Solvable potentials from below for a quadratic-plus-quartic potential in three dimensions

(a) A particle in three dimensions has H = −∇² + V with V = r⁴ − r² (ħ²/2m = 1). E₀ < E₁ < … are its levels with angular momentum ℓ = 2. Bound the first levels from below, each by its own solvable potential, and enclose the spacing E₁ − E₀.
(b) As in (a), with V = r⁴ − 4r².
(c) As in (a), with V = r⁴ − 9r².

Bounds are rounded outwards (lower ones down, upper ones up). Percentages and bounds on E₁ − E₀ come from the rounded numbers as printed.

(a) Writing ψ = r²Yf(r), with Y a spherical harmonic, makes f a radial function in 7 dimensions, with ∇²f = f″ + 6f′/r and weight r⁶.

By the min–max principle, V ≥ V₀ + C everywhere puts each level at least C above the matching level of V₀. The best V₀ can differ for each n.

Level n = 0. The harmonic potential V₀ = 25r²/9 has levels eₙ = (5/3)(4n + 7). Since
  V − V₀ + 289/81 = r⁴ − 34r²/9 + 289/81 = (r² − 17/9)² ≥ 0
min–max gives E₀ ≥ 35/3 − 289/81 = 656/81.

Level n = 1. The harmonic potential V₀ = 4r² has levels eₙ = 2(4n + 7). Since
  V − V₀ + 25/4 = r⁴ − 5r² + 25/4 = (r² − 5/2)² ≥ 0
min–max gives E₁ ≥ 22 − 25/4 = 63/4.

Level n = 2. The harmonic potential V₀ = 25r²/4 has levels eₙ = (5/2)(4n + 7). Since
  V − V₀ + 79/6 = r⁴ − 29r²/4 + 79/6 = (r² − 29/8)² + 5/192 ≥ 0
min–max gives E₂ ≥ 75/2 − 79/6 = 73/3.

Upper bounds. The eigenvalues of H on any two-dimensional subspace, its Ritz values, lie above E₀ and E₁ in turn. Take φ = √r·e^(−5r²/4) and the orthogonal χ = (r² − 8/5)φ. Matrix elements are taken as (g, Hh) = ∫(g′h′ + Vgh). Averaging over the normalized φ², ⟨rⁿ⁺²⟩/⟨rⁿ⟩ = (n + 8)/5, so ⟨1/r²⟩ = 5/6, ⟨r²⟩ = 8/5, ⟨r⁴⟩ = 16/5, ⟨r⁶⟩ = 192/25 and ⟨r⁸⟩ = 2688/125. Then
  (φ, Hφ) = ⟨r⁴ + 21r²/4 − 5/2 + 1/(4r²)⟩ = 16/5 + 42/5 − 5/2 + 5/24 = 1117/120
  (φ, Hχ) = ⟨r⁶ + 73r⁴/20 − 159r²/10 + 21/4 − 2/(5r²)⟩ = 192/25 + 292/25 − 636/25 + 21/4 − 1/3 = −349/300
  (χ, Hχ) = ⟨r⁸ + 41r⁶/20 − 1337r⁴/50 + 4369r²/100 − 52/5 + 16/(25r²)⟩ = 2688/125 + 1968/125 − 10696/125 + 8738/125 − 52/5 + 8/15 = 4394/375
  ‖χ‖² = ⟨r⁴ − 16r²/5 + 64/25⟩ = 16/5 − 128/25 + 64/25 = 16/25
The Ritz values solve (E − 1117/120)(E − 2197/120) = 121801/57600, so E₀ ≤ 1657/120 − √((9/2)² + 121801/57600) < 9.08 and E₁ ≤ 1657/120 + √((9/2)² + 121801/57600) < 18.54.

So 8.09 ≤ E₀ ≤ 9.08 and 15.75 ≤ E₁ ≤ 18.54, which gives 6.67 ≤ E₁ − E₀ ≤ 10.45. Numerically (not certified) the levels are 9.058, 18.395 and 28.916, so the lower bounds 8.09, 15.75 and 24.33 miss by 10%, 28% and 49% of the first spacing.

(b) Level n = 0. The harmonic potential V₀ = 16r²/9 has levels eₙ = (4/3)(4n + 7). Since
  V − V₀ + 676/81 = r⁴ − 52r²/9 + 676/81 = (r² − 26/9)² ≥ 0
min–max gives E₀ ≥ 28/3 − 676/81 = 80/81.

Level n = 1. The harmonic potential V₀ = 9r²/4 has levels eₙ = (3/2)(4n + 7). Since
  V − V₀ + 49/5 = r⁴ − 25r²/4 + 49/5 = (r² − 25/8)² + 11/320 ≥ 0
min–max gives E₁ ≥ 33/2 − 49/5 = 67/10.

Level n = 2. The harmonic potential V₀ = 4r² has levels eₙ = 2(4n + 7). Since
  V − V₀ + 16 = r⁴ − 8r² + 16 = (r² − 4)² ≥ 0
min–max gives E₂ ≥ 30 − 16 = 14.

Upper bounds. Take φ = r e^(−r²) and the orthogonal χ = (r² − 9/4)φ. Averaging over the normalized φ², ⟨rⁿ⁺²⟩/⟨rⁿ⟩ = (n + 9)/4, so ⟨1/r²⟩ = 4/7, ⟨r²⟩ = 9/4, ⟨r⁴⟩ = 99/16, ⟨r⁶⟩ = 1287/64 and ⟨r⁸⟩ = 19305/256. Then
  (φ, Hφ) = ⟨r⁴ − 4 + 1/r²⟩ = 99/16 − 4 + 4/7 = 309/112
  (φ, Hχ) = ⟨r⁶ − 9r⁴/4 − 8r² + 12 − 9/(4r²)⟩ = 1287/64 − 891/64 − 18 + 12 − 9/7 = −123/112
  (χ, Hχ) = ⟨r⁸ − 9r⁶/2 − 111r⁴/16 + 45r² − 135/4 + 81/(16r²)⟩ = 19305/256 − 11583/128 − 10989/256 + 405/4 − 135/4 + 81/28 = 11097/896
  ‖χ‖² = ⟨r⁴ − 9r²/2 + 81/16⟩ = 99/16 − 81/8 + 81/16 = 9/8
The Ritz values solve (E − 309/112)(E − 1233/112) = 1681/1568, so E₀ ≤ 771/112 − √((33/8)² + 1681/1568) < 2.7 and E₁ ≤ 771/112 + √((33/8)² + 1681/1568) < 11.2.

So 0.9 ≤ E₀ ≤ 2.7 and 6.7 ≤ E₁ ≤ 11.2, which gives 4.0 ≤ E₁ − E₀ ≤ 10.3. Numerically (not certified) the levels are 2.55, 10.83 and 20.12, so the lower bounds 0.9, 6.7 and 14.0 miss by 20%, 50% and 74% of the first spacing.

(c) Level n = 0. The harmonic potential V₀ = r² has levels eₙ = 4n + 7. Since
  V − V₀ + 25 = r⁴ − 10r² + 25 = (r² − 5)² ≥ 0
min–max gives E₀ ≥ 7 − 25 = −18.

Level n = 1. With the same comparison to V₀ = r², min–max gives E₁ ≥ 11 − 25 = −14.

Level n = 2. With the same comparison to V₀ = r², min–max gives E₂ ≥ 15 − 25 = −10.

Upper bounds. Take φ = r⁴ e^(−r²) and the orthogonal χ = (r² − 15/4)φ. Averaging over the normalized φ², ⟨rⁿ⁺²⟩/⟨rⁿ⟩ = (n + 15)/4, so ⟨1/r²⟩ = 4/13, ⟨r²⟩ = 15/4, ⟨r⁴⟩ = 255/16, ⟨r⁶⟩ = 4845/64 and ⟨r⁸⟩ = 101745/256. Then
  (φ, Hφ) = ⟨r⁴ − 5r² − 16 + 16/r²⟩ = 255/16 − 75/4 − 16 + 64/13 = −2889/208
  (φ, Hχ) = ⟨r⁶ − 35r⁴/4 − 5r²/4 + 84 − 60/r²⟩ = 4845/64 − 8925/64 − 75/16 + 84 − 240/13 = −603/208
  (χ, Hχ) = ⟨r⁸ − 25r⁶/2 + 441r⁴/16 + 1851r²/16 − 405 + 225/r²⟩ = 101745/256 − 121125/128 + 112455/256 + 27765/64 − 405 + 900/13 = −19155/1664
  ‖χ‖² = ⟨r⁴ − 15r²/2 + 225/16⟩ = 255/16 − 225/8 + 225/16 = 15/8
The Ritz values solve (E + 2889/208)(E + 1277/208) = 121203/27040, so E₀ ≤ −2083/208 − √((31/8)² + 121203/27040) < −14.4 and E₁ ≤ −2083/208 + √((31/8)² + 121203/27040) < −5.5.

So −18.0 ≤ E₀ ≤ −14.4 and −14.0 ≤ E₁ ≤ −5.5, which gives 0.4 ≤ E₁ − E₀ ≤ 12.5. Numerically (not certified) the levels are −14.56, −6.03 and 2.43, so the lower bounds −18.0, −14.0 and −10.0 miss by 40%, 93% and 146% of the first spacing.